Limits on short-range order in an alloy on the checkerboard lattice

The infinite checkerboard lattice consists of the integer points (x, y) with x + y odd, with metric R² = x² + y². Only symmetries that also keep the grid of points with x and y both even count. A fraction θ of the sites hold solute atoms (n = 1), and the rest host atoms (n = 0). Each symmetry class of pairs has a mean P = ⟨nᵢnⱼ⟩ and a Warren–Cowley parameter α = (P − θ²)/(θ − θ²).

class | R² | example | pairs per site
1 | 2 | (1,0) to (0,1) | 2
2 | 4 | (−1,0) to (1,0) | 1
2′ | 4 | (0,1) to (2,1) | 1
4 | 10 | (3,0) to (0,1) | 4

Bound α₄ from both sides, over all arrangements with (θ, α₁, α₂, α₂′) = (1/4, 0.15, 0.2, 0.15), (1/5, −0.25, 0.4, 0.8), (1/3, 0.6, 0.5, 0.2), (1/2, −0.5, 0.15, 0), (1/5, 0.2, −0.25, 0), (2/5, −0.35, 0, −0.05), (1/3, −0.5, 0.35, 0.25), (2/5, −0.35, 0.6, 0.7) or (1/3, 0.15, −0.1, 0.4).

An inequality that holds in every state of a small cluster can be averaged over all the cluster's symmetry images. That makes it a linear constraint on the moments (θ, P₁, P₂, P₂′, P₄) in any configuration, periodic or not. Below, a, b, c, … are the values on a cluster's sites, in order, and brackets give the classes of their pairs. Coexisting domains of periodic structures attain any weighted mean of their moments.

For (1/4, 0.15, 0.2, 0.15), P = (1 + 3α)/16.
Trivially P₁ ≥ 0, so α₁ ≥ −1/3. Let I be solute atoms only where y ≡ 1 mod 4 (4-site cell), with moments (1/4, 0, 0, 1/4, 0). Pure I attains it.
On the pair a (1,0), b (0,1) [in class 1], L₁ = ⟨b(1−a)⟩ = θ − P₁ ≥ 0.
P₁ = θ − L₁ ≤ 1/4, so α₁ ≤ 1. Let II be the pure host, with moments (0, 0, 0, 0, 0). Let III be the pure solute, with moments (1, 1, 1, 1, 1). The mixture (3/4) II + (1/4) III attains it.

Now fix α₁ = 0.15, so that P₁ = 29/320.
Trivially P₂ ≥ 0, so α₂ ≥ −1/3. Let IV be solute atoms only at (1,0), (0,1), (2,1), (1,2), with periods (4,4), (4,−4) (16-site 2√2×2√2 cell), with moments (1/4, 1/8, 0, 1/8, 0). The mixture (11/40) I + (29/40) IV attains it.
On (−1,0), (1,0) [in class 2], L₂ = ⟨b(1−a)⟩ = θ − P₂ ≥ 0.
P₂ = θ − L₂ ≤ 1/4, so α₂ ≤ 1. Let V be solute atoms only where x ≡ 0 mod 2 (2-site cell), with moments (1/2, 0, 1/2, 1/2, 0). The mixture (189/320) II + (51/160) V + (29/320) III attains it.

Now fix α₂ = 0.2, so that P₁ = 29/320 and P₂ = 1/10.
Trivially P₂′ ≥ 0, so α₂′ ≥ −1/3. Let VI be solute atoms only at (1,0), with periods (2,2), (2,−2) (4-site √2×√2 cell), with moments (1/4, 0, 0, 0, 0). Let VII be solute atoms only where y ≡ 0 mod 4 (4-site cell), with moments (1/4, 0, 1/4, 0, 0). Let VIII be solute atoms only at (0,−1), (−1,0), (1,0), (0,1), with periods (4,4), (4,−4) (16-site 2√2×2√2 cell), with moments (1/4, 1/8, 1/8, 0, 0). The mixture (19/80) VI + (3/80) VII + (29/40) VIII attains it.
On (0,1), (2,1) [in class 2′], L₃ = ⟨b(1−a)⟩ = θ − P₂′ ≥ 0.
P₂′ = θ − L₃ ≤ 1/4, so α₂′ ≤ 1. Let IX be solute atoms only at (1,0), (0,1), (2,1), (1,2), with periods (4,0), (0,4) (8-site 2×2 cell), with moments (1/2, 1/4, 0, 1/2, 1/4). The mixture (33/64) II + (27/160) V + (3/10) IX + (1/64) III attains it.

Now fix α₂′ = 0.15, so that P₁ = 29/320, P₂ = 1/10 and P₂′ = 29/320.
Trivially P₄ ≥ 0, so α₄ ≥ −1/3. The mixture (1/16) II + (3/20) I + (7/40) IV + (11/20) VIII + (1/16) V attains it.
On the triangle a (1,0), b (−2,1), c (1,2) [ac in class 2′; ab, bc in 4], the integer N = a−b+c has ⟨N⟩ = θ and ⟨N²⟩ = 3θ + 2P₂′ − 4P₄, so N(N−1) ≥ 0 gives L₄ = θ + P₂′ − 2P₄ ≥ 0.
P₄ = (θ + P₂′ − L₄)/2 ≤ 109/640, so α₄ ≤ 23/40. Let X be solute atoms only where 3x + y ≡ 1 mod 8 (8-site cell), with moments (1/4, 0, 0, 0, 1/8). Let XI be solute atoms only where 3x + y ≡ 1, 3 mod 8 (8-site cell), with moments (1/2, 1/8, 1/4, 1/4, 3/8). Let XII be solute atoms only at (1,0), (3,0), (0,1), (0,3), with periods (4,0), (0,4) (8-site 2×2 cell), with moments (1/2, 1/4, 1/2, 0, 1/4). The mixture (3/10) II + (9/16) X + (3/80) XI + (3/160) XII + (13/160) III attains it. These bounds on α₄ span 68% of a lone pair's range, −1/3 to 1.

For (1/5, −0.25, 0.4, 0.8), P = (1 + 4α)/25, so P₁ = 0, P₂ = 13/125 and P₂′ = 21/125.
Trivially P₄ ≥ 0, so α₄ ≥ −1/4. The mixture (51/125) II + (16/125) VI + (32/125) I + (26/125) V attains it.
On (1,0), (−2,1), (0,1) [ac in 1; bc in 2′; ab in 4], (a−b+c)(a−b+c−1) ≥ 0 gives L₅ = θ + P₁ − P₂′ − P₄ ≥ 0.
P₄ = θ + P₁ − P₂′ − L₅ ≤ 4/125, so α₄ ≤ −1/20. Let XIII be solute atoms only where y ≡ 0 mod 3 (6-site cell), with moments (1/3, 0, 1/6, 1/6, 1/6). The mixture (51/125) II + (32/125) I + (24/125) XIII + (18/125) V attains it. These bounds on α₄ span 16% of a lone pair's range, −1/4 to 1. They rule out α₄ = 0.

For (1/3, 0.6, 0.5, 0.2), P = (1 + 2α)/9, so P₁ = 11/45, P₂ = 2/9 and P₂′ = 7/45.
On (1,0), (3,0), (0,1) [ac in 1; ab in 2; bc in 4], (b+c−a)(b+c−a−1) ≥ 0 gives L₆ = θ − P₁ − P₂ + P₄ ≥ 0.
P₄ = P₁ + P₂ + L₆ − θ ≥ 2/15, so α₄ ≥ 1/10. Let XIV be solute atoms only where x − y ≡ 1, 3 mod 8 (8-site cell), with moments (1/2, 3/8, 1/4, 1/4, 1/8). The mixture (8/45) II + (8/15) VIII + (8/45) XIV + (1/9) III attains it.
P₄ = (θ + P₂′ − L₄)/2 ≤ 11/45, so α₄ ≤ 3/5. Let XV be solute atoms only where x − y ≡ 1 mod 4 (4-site √2×√2 cell), with moments (1/2, 1/4, 0, 0, 1/4). The mixture (22/45) II + (2/9) XV + (2/15) XII + (7/45) III attains it. These bounds on α₄ span 33% of a lone pair's range, −1/2 to 1. They rule out α₄ = 0.

For (1/2, −0.5, 0.15, 0), P = (1 + α)/4, so P₁ = 1/8, P₂ = 23/80 and P₂′ = 1/4.
On the sites of L₄, (a+b+c−1)(a+b+c−2) ≥ 0 gives L₇ = 1 − 3θ + P₂′ + 2P₄ ≥ 0.
P₄ = (3θ + L₇ − 1 − P₂′)/2 ≥ 1/8, so α₄ ≥ −1/2. The mixture (1/2) V + (17/40) XV + (3/40) XII attains it.
On the sites of L₆, (a−b+c)(a−b+c−1) ≥ 0 gives L₈ = θ + P₁ − P₂ − P₄ ≥ 0.
P₄ = θ + P₁ − P₂ − L₈ ≤ 27/80, so α₄ ≤ 7/20. The mixture (3/40) V + (17/20) XI + (3/40) XII attains it. These bounds on α₄ span 43% of a lone pair's range, −1 to 1.

For (1/5, 0.2, −0.25, 0), P = (1 + 4α)/25, so P₁ = 9/125, P₂ = 0 and P₂′ = 1/25.
Trivially P₄ ≥ 0, so α₄ ≥ −1/4. Let XVI be solute atoms only where x − y ≡ 0 mod 3 (6-site cell), with moments (1/3, 1/6, 0, 0, 0). The mixture (33/125) II + (28/125) VI + (8/25) IV + (24/125) XVI attains it.
On (0,−1), (3,0), (0,1) [ac in 2; ab, bc in 4], (a−b+c)(a−b+c−1) ≥ 0 gives L₉ = θ + P₂ − 2P₄ ≥ 0.
P₄ = (θ + P₂ − L₉)/2 ≤ 1/10, so α₄ ≤ 3/8. The mixture (61/125) II + (28/125) X + (26/125) XV + (2/25) IX attains it. These bounds on α₄ span 50% of a lone pair's range, −1/4 to 1.

For (2/5, −0.35, 0, −0.05), P = (4 + 6α)/25, so P₁ = 19/250, P₂ = 4/25 and P₂′ = 37/250.
On a (1,0), b (−2,1), c (0,1), d (1,2) [ac, cd in 1; ad, bc in 2′; ab, bd in 4], N = a+b+c+d has ⟨N⟩ = 4θ and ⟨N²⟩ = 4θ + 4P₁ + 4P₂′ + 4P₄, so (N−1)(N−2) ≥ 0 gives L₁₀ = 1 − 4θ + 2P₁ + 2P₂′ + 2P₄ ≥ 0.
P₄ = (4θ + L₁₀ − 1 − 2P₁ − 2P₂′)/2 ≥ 19/250, so α₄ ≥ −7/20. The mixture (2/5) VI + (37/125) V + (7/25) XV + (3/125) XII attains it.
P₄ = (θ + P₂′ − L₄)/2 ≤ 137/500, so α₄ ≤ 19/40. Let XVII be solute atoms only at (0,−1), (3,0), (0,1), (1,4), with periods (4,4), (4,−4) (16-site 2√2×2√2 cell), with moments (1/4, 0, 1/8, 0, 1/8). The mixture (42/125) X + (8/125) XVII + (74/125) XI + (1/125) XII attains it. These bounds on α₄ span 50% of a lone pair's range, −2/3 to 1.

For (1/3, −0.5, 0.35, 0.25), P = (1 + 2α)/9, so P₁ = 0, P₂ = 17/90 and P₂′ = 1/6.
Trivially P₄ ≥ 0, so α₄ ≥ −1/2. The mixture (26/45) VI + (4/45) VII + (1/3) V attains it.
P₄ = θ + P₁ − P₂ − L₈ ≤ 13/90, so α₄ ≤ 3/20. The mixture (4/45) VII + (13/15) XIII + (2/45) V attains it. These bounds on α₄ span 43% of a lone pair's range, −1/2 to 1.

For (2/5, −0.35, 0.6, 0.7), P = (4 + 6α)/25, so P₁ = 19/250, P₂ = 38/125 and P₂′ = 41/125.
On a (1,−2), b (−2,−1), c (0,−1), d (1,0), e (3,0), f (−2,1), g (0,1), k (1,2), add these lines, whose means follow the arrows:
  2d + c + g → 4θ
  −(ac + gk) − 2(cd + dg) → −6P₁
  −2de → −2P₂
  −(bc + fg) → −2P₂′
  2(ce + eg) + ab + ag + bd + ck + df + fk → 10P₄
Over 2⁸ states the least sum is 0, so L₁₁ = 2θ − 3P₁ − P₂ − P₂′ + 5P₄ ≥ 0.
P₄ = (3P₁ + P₂ + P₂′ + L₁₁ − 2θ)/5 ≥ 3/250, so α₄ ≥ −37/60. The mixture (1/25) II + (32/125) IV + (8/125) VIII + (68/125) V + (12/125) XIV attains it.
P₄ = θ + P₁ − P₂′ − L₅ ≤ 37/250, so α₄ ≤ −1/20. The mixture (57/250) II + (51/125) V + (36/125) XI + (6/125) IX + (7/250) III attains it. These bounds on α₄ span 34% of a lone pair's range, −2/3 to 1. They rule out α₄ = 0.

For (1/3, 0.15, −0.1, 0.4), P = (1 + 2α)/9, so P₁ = 13/90, P₂ = 4/45 and P₂′ = 1/5.
On a (−1,−2), b (1,−2), c (−2,−1), d (0,−1), e (2,−1), f (−1,0), g (1,0), k (−2,1), l (0,1), m (2,1), o (−1,2), p (1,2), add:
  2(d + f + g + l) − (a + b + c + e + k + m + o + p) → 0
  ac + be + ko + mp − (ad + bd + cf + df + dg + eg + fk + fl + gl + gm + lo + lp) → −8P₁
  ab + ck + em + op → 4P₂
  −(af + bg + cd + de + fo + gp + kl + lm) → −8P₂′
  ae + ak + al + bc + bl + bm + cg + co + do + dp + ef + ep + fm + gk + kp + mo → 16P₄
Over 2¹² states the least sum is −2, so L₁₂ = 1 − 4P₁ + 2P₂ − 4P₂′ + 8P₄ ≥ 0.
P₄ = (4P₁ + 4P₂′ + L₁₂ − 1 − 2P₂)/8 ≥ 1/40, so α₄ ≥ −31/80. Let XVIII be solute atoms only where 2x − y ≡ 0, 1, 9, 10 mod 12 (12-site cell), with moments (1/3, 1/6, 0, 1/6, 1/24). The mixture (4/9) IV + (1/3) XVIII + (2/15) V + (4/45) XIV attains it.
P₄ = (θ + P₂ − L₉)/2 ≤ 19/90, so α₄ ≤ 9/20. The mixture (7/45) II + (8/15) X + (2/9) IX + (4/45) III attains it. These bounds on α₄ span 56% of a lone pair's range, −1/2 to 1.

The searches whose results were kept took 0.9 s.